Weighted cluster bounds for the Hubbard model on the chain of linked pentagons at n = 1

Spin-½ electrons move on an infinite one-dimensional lattice with sites A, B, C, D and E in each cell. Each cell's bonds, with the far end's cell offset in brackets, are of four types:
  α (in pentagons): A–B, C–D
  β (in pentagons): A–E, D–E
  γ (in pentagons): B–C
  δ (links): D–A(1)
Coordination numbers are 3 for A and D, and 2 for B, C and E.

  H = −Σ_bonds t T_ij + Σ_sites U d_i,

with T_ij = Σ_σ (c†_iσ c_jσ + h.c.), n_i = n_i↑ + n_i↓ and d_i = n_i↑ n_i↓. Here t = 1 and U = 16. There is n = 1 electron per site, and e is the ground-state energy per site. How well do clusters of 2 to 7 sites, and stars, bound e from below?

Bounds are rounded outwards (lower ones down, upper ones up), and levels are rounded down unless marked “about”. Unless stated otherwise, gaps and percentages come from the printed numbers.

Single bonds. Sharing each site's terms equally among its bonds writes H − μ Σ n_i, with μ = 8, as a sum of two-site operators h.
  α, 2 per cell (1 = A, 2 = B): h = −T_12 + (16/3) d_1 + 8 d_2 − (8/3) n_1 − 4 n_2. With N = 0 to 4 electrons the lowest levels are 0, −10/3 − (1/3)√13 ≥ −4.5352, −10/3 − (2/3)√34 ≥ −7.2207, −10/3 − (1/3)√13 ≥ −4.5352 and 0.
  β, 2 per cell (1 = A, 2 = E): the same h as α.
  γ, 1 per cell (1 = B, 2 = C): h = −T_12 + 8(d_1 + d_2) − 4(n_1 + n_2). The levels are 0, −5, −4 − 2√5 ≥ −8.4722, −5 and 0.
  δ, 1 per cell (1 = D, 2 = A): h = −T_12 + (16/3)(d_1 + d_2) − (8/3)(n_1 + n_2). The levels are 0, −11/3, −6, −11/3 and 0.
A cell has ⟨Σ n_i⟩ = 5, so e ≥ [2 × (−7.2207) + 2 × (−7.2207) − 8.4722 − 6 + 8 × 5]/5 = −0.6710.

Stars. Give each site its own terms, with μ = 8, and half of each of its bonds. Its neighbours then enter through a single orbital 2, with hopping ½√(Σt²).
  A and D: Σt² = 3 × 1², so h = −√0.75 T_12 + 16 d_1 − 8 n_1, with lowest levels 0, −4 − 0.5√67 ≥ −8.0927, −4 − √19 ≥ −8.3589, −4 − 0.5√67 ≥ −8.0927 and 0 for N = 0 to 4.
  B and C: Σt² = 2 × 1², so h = −√0.5 T_12 + 16 d_1 − 8 n_1, with lowest levels 0, −4 − 0.5√66 ≥ −8.0621, −4 − 3√2 ≥ −8.2427, −4 − 0.5√66 ≥ −8.0621 and 0 for N = 0 to 4.
  E: Σt² = 2 × 1², so h = −√0.5 T_12 + 16 d_1 − 8 n_1, with lowest levels 0, −4 − 0.5√66 ≥ −8.0621, −4 − 3√2 ≥ −8.2427, −4 − 0.5√66 ≥ −8.0621 and 0 for N = 0 to 4.
So e ≥ [2 × (−8.3589) + 2 × (−8.2427) − 8.2427 + 8 × 5]/5 ≥ −0.2892.

Upper bounds come from trial states. Uncorrelated sites, filled at random so as to minimize just the on-site terms, have energy 0. A Hartree–Fock state in a doubled cell (local spins up to 0.49, hardly any net spin) gives e ≤ −0.13727. Matrix-product states of bond dimension 16, 40 and 100 give e ≤ −0.17832, −0.18264 and −0.18283. A gap is the distance from a lower bound to −0.18283, relative to the energy 0.18283 gained over the uncorrelated sites.

Anderson's clusters. Averaging a ground state over the lattice's symmetries keeps its energy and gives equivalent terms equal means. The equivalent sites are A ~ D and B ~ C. So if a cluster operator h has the same total coefficient, for each type of term, as one cell of H − μ Σ n_i, then 5e − 5μ = ⟨h⟩, which is at least the lowest level λ of h over all sectors of particle number and Sᶻ. Each bound has its own best μ, and a cluster's means refer to a mixture of the lowest states of h with the right density. Several clusters (I, II, …) may share h, and then their λ add. In equal sharing, each of them counts once for every symmetric copy that it has per cell. The table gives the lower bound on e when each total is shared equally, and when the shares are optimized. Sites are named by position, so B1 is site B of cell 1.
row | sites | shape | bonds | largest sector | equal weights | optimized | gap | seconds
(a) | A0 B0 E0; A0 B0 C0; C0 D0 A1 | path; path; path | 1α 1β; 1α 1γ; 1α 1δ | 9 | −0.47360 | −0.37750 | 106% | 0.3
(b) | A0 B0 C0; D0 E0 A1; A0 D0 E0 | path; path; path | 1α 1γ; 1β 1δ; 2β | 9 | −0.45137 | −0.32313 | 77% | 0.3
(c) | C0 D0 E0 A1; A0 B0 C0 E0; A0 B0 D0 E0 | star; path; path | 1α 1β 1δ; 1α 1β 1γ; 1α 2β | 36 | −0.37885 | −0.23778 | 30% | 0.9
(d) | C0 D0 E0 A1; A0 B0 C0 D0; A0 B0 D0 E0 | star; path; path | 1α 1β 1δ; 2α 1γ; 1α 2β | 36 | −0.39890 | −0.23218 | 27% | 0.6
(e) | B0 C0 D0 E0 A1; A0 B0 C0 D0 E0 | tree; 5-ring | 1α 1β 1γ 1δ; 2α 2β 1γ | 100 | −0.27947 | −0.20974 | 15% | 0.6
(f) | A0 B0 C0 D0 E0 A1 | 5-ring, one dangling site | 2α 2β 1γ 1δ | 400 | −0.23934 | −0.19373 | 6.0% | 0.7
(g) | A0 B0 C0 D0 E0 A1 B1 | 5-ring, two dangling sites | 3α 2β 1γ 1δ | 1225 | −0.25575 | −0.19353 | 5.9% | 2
(h) | D0 A1 B1 C1 D1 E1 A2 | 5-ring, two dangling sites | 2α 2β 1γ 2δ | 1225 | −0.22213 | −0.18783 | 2.7% | 1
With equal weights (g) loses to some smaller cluster. Optimized, (e) with 5 sites beats every equal-weight row.

Number the sites as listed, from 1. Row (a) has bonds α 12, β 13 in I, α 12, γ 23 in II and α 12, δ 23 in III. Its optimized weights, at μ = 8, round to
  h on I = −0.76 T_12 − 2 T_13 + 16.22 d_1 − 0.03 d_2 + 16 d_3 − 8.11 n_1 + 0.02 n_2 − 8 n_3.
  h on II = −0.77 T_12 − T_23 − 0.06 d_1 + 28.55 d_2 + 3.5 d_3 + 0.03 n_1 − 14.28 n_2 − 1.75 n_3.
  h on III = −0.47 T_12 − T_23 + 12.66 d_2 + 3.18 d_3 − 0.02 d_1 − 6.33 n_2 − 1.59 n_3 + 0.01 n_1.
With 0, 1, 2, … electrons the lowest levels are about 0.00, −10.09, −17.122, −17.118, −17.112, −10.08, 0.01 on I; 0.00, −14.40, −16.327, −16.326, −16.327, −14.40, −0.01 on II; 0.00, −6.56, −8.443, −8.443, −8.443, −6.56, 0.00 on III. The proved minima give e ≥ [−17.12165 − 16.32729 − 8.44321 + 8 × 5]/5 = −0.37843. A separate certificate, not shown, has less rounded coefficients, and its own minima over all particle numbers give −0.37750.

Row (e) has bonds α 23, β 34, γ 12, δ 35 in I and α 12 34, β 15 45, γ 23 in II. Its optimized weights, at μ = 7.68, round to
  h on I = −0.96 T_23 − 1.04 T_34 − 0.25 T_12 − T_35 + 29.62 d_3 + 0.57 d_5 − 0.07 d_1 + 7.73 d_2 + 2.67 d_4 − 14.78 n_3 − 0.28 n_5 + 0.04 n_1 − 3.87 n_2 − 1.33 n_4.
  h on II = −1.04(T_12 + T_34)/2 − 0.96(T_15 + T_45)/2 − 0.75 T_23 + 1.81(d_1 + d_4)/2 + 24.34(d_2 + d_3)/2 + 13.33 d_5 − 0.3(n_1 + n_4)/2 − 11.53(n_2 + n_3)/2 − 6.35 n_5.
The levels are about 0.00, −15.01, −19.03, −20.45, −20.789, −20.786, −20.779, −20.43, −19.00, −14.99, 0.08 on I; 0.00, −6.58, −12.99, −18.23, −18.55, −18.664, −17.99, −17.02, −11.13, −4.08, 3.12 on II. The proved minima give e ≥ [−20.78870 − 18.66371 + 7.68 × 5]/5 ≥ −0.21049. A separate certificate with less rounded coefficients gives −0.20974.

Row (f) has bonds α 12 34, β 15 45, γ 23, δ 46. Its optimized weights, at μ = 7.93, round to
  h = −0.684 T_12 − 1.316 T_34 − 0.502 T_15 − 1.498 T_45 − T_23 − T_46 + 0.793 d_1 + 31.315 d_4 − 0.108 d_6 + 18.026 d_2 + 13.974 d_3 + 16 d_5 − 0.338 n_1 − 15.575 n_4 + 0.053 n_6 − 8.948 n_2 − 6.912 n_3 − 7.93 n_5.
The levels are about 0.00, −16.10, −25.54, −33.62, −40.25, −40.619, −40.619, −40.619, −40.14, −33.37, −25.12, −15.57, 0.70. The proved minimum gives e ≥ [−40.61894 + 7.93 × 5]/5 ≥ −0.19379. A separate certificate with less rounded coefficients gives −0.19373.

Row (h) has bonds α 23 45, β 26 56, γ 34, δ 12 57. In its certificate, at μ = 7.99, h is the sum over rows of the coefficient times the average of the operators.
operators | equal share | mean at equal shares (uncertified) | optimized coefficient, rounded
d_i on A and D, total 32:
  d_1, d_7 | 1/2 | 0.01 | −0.1
  d_2, d_5 | 1/2 | 0.02 | 32.1
n_i on A and D, total −15.98:
  n_1, n_7 | 1/2 | 1.00 | 0.05
  n_2, n_5 | 1/2 | 1.00 | −16.03
The terms that leave no choice add −2(T_23 + T_45)/2 − 2(T_26 + T_56)/2 − T_34 − (T_12 + T_57)/2 + 32(d_3 + d_4)/2 + 16 d_6 − 15.98(n_3 + n_4)/2 − 7.99 n_6.
The levels are about 0.00, −10.01, −19.38, −27.27, −34.54, −40.83, −40.888, −40.889, −40.887, −40.83, −34.76, −27.41, −19.20, −9.55, 0.10. The proved minimum gives e ≥ [−40.88912 + 7.99 × 5]/5 ≥ −0.18783.

Reweighting (h) gains 0.03430, or 87% of its gap at equal weights. By the unrounded bounds of separate runs, reweighting only d_i gives 28% of that gain and only n_i gives under 1%.

The gap 0.00500 of (h) splits among the terms of H by the difference of their uncertified means:
term | coefficient per site | mean in the bound | in the best trial state | part of the gap
T_ij on α bonds | −0.4 | 0.20975 | 0.19333 | 0.0066
T_ij on β bonds | −0.4 | 0.31988 | 0.31476 | 0.0020
T_ij on γ bonds | −0.2 | 0.43782 | 0.45258 | −0.0030
T_ij on δ bonds | −0.2 | 0.36453 | 0.33464 | 0.0060
d_i on A and D | 6.4 | 0.01366 | 0.01291 | −0.0048
d_i on B and C | 6.4 | 0.01009 | 0.00998 | −0.0007
d_i on E | 3.2 | 0.01015 | 0.00980 | −0.0011

Result: −0.18783 ≤ e ≤ −0.18283, a gap of 2.7%. The lower bound comes from row (h), as worked above. The best mean-field energy found, −0.13727, is too high by 0.04556 to 0.05056.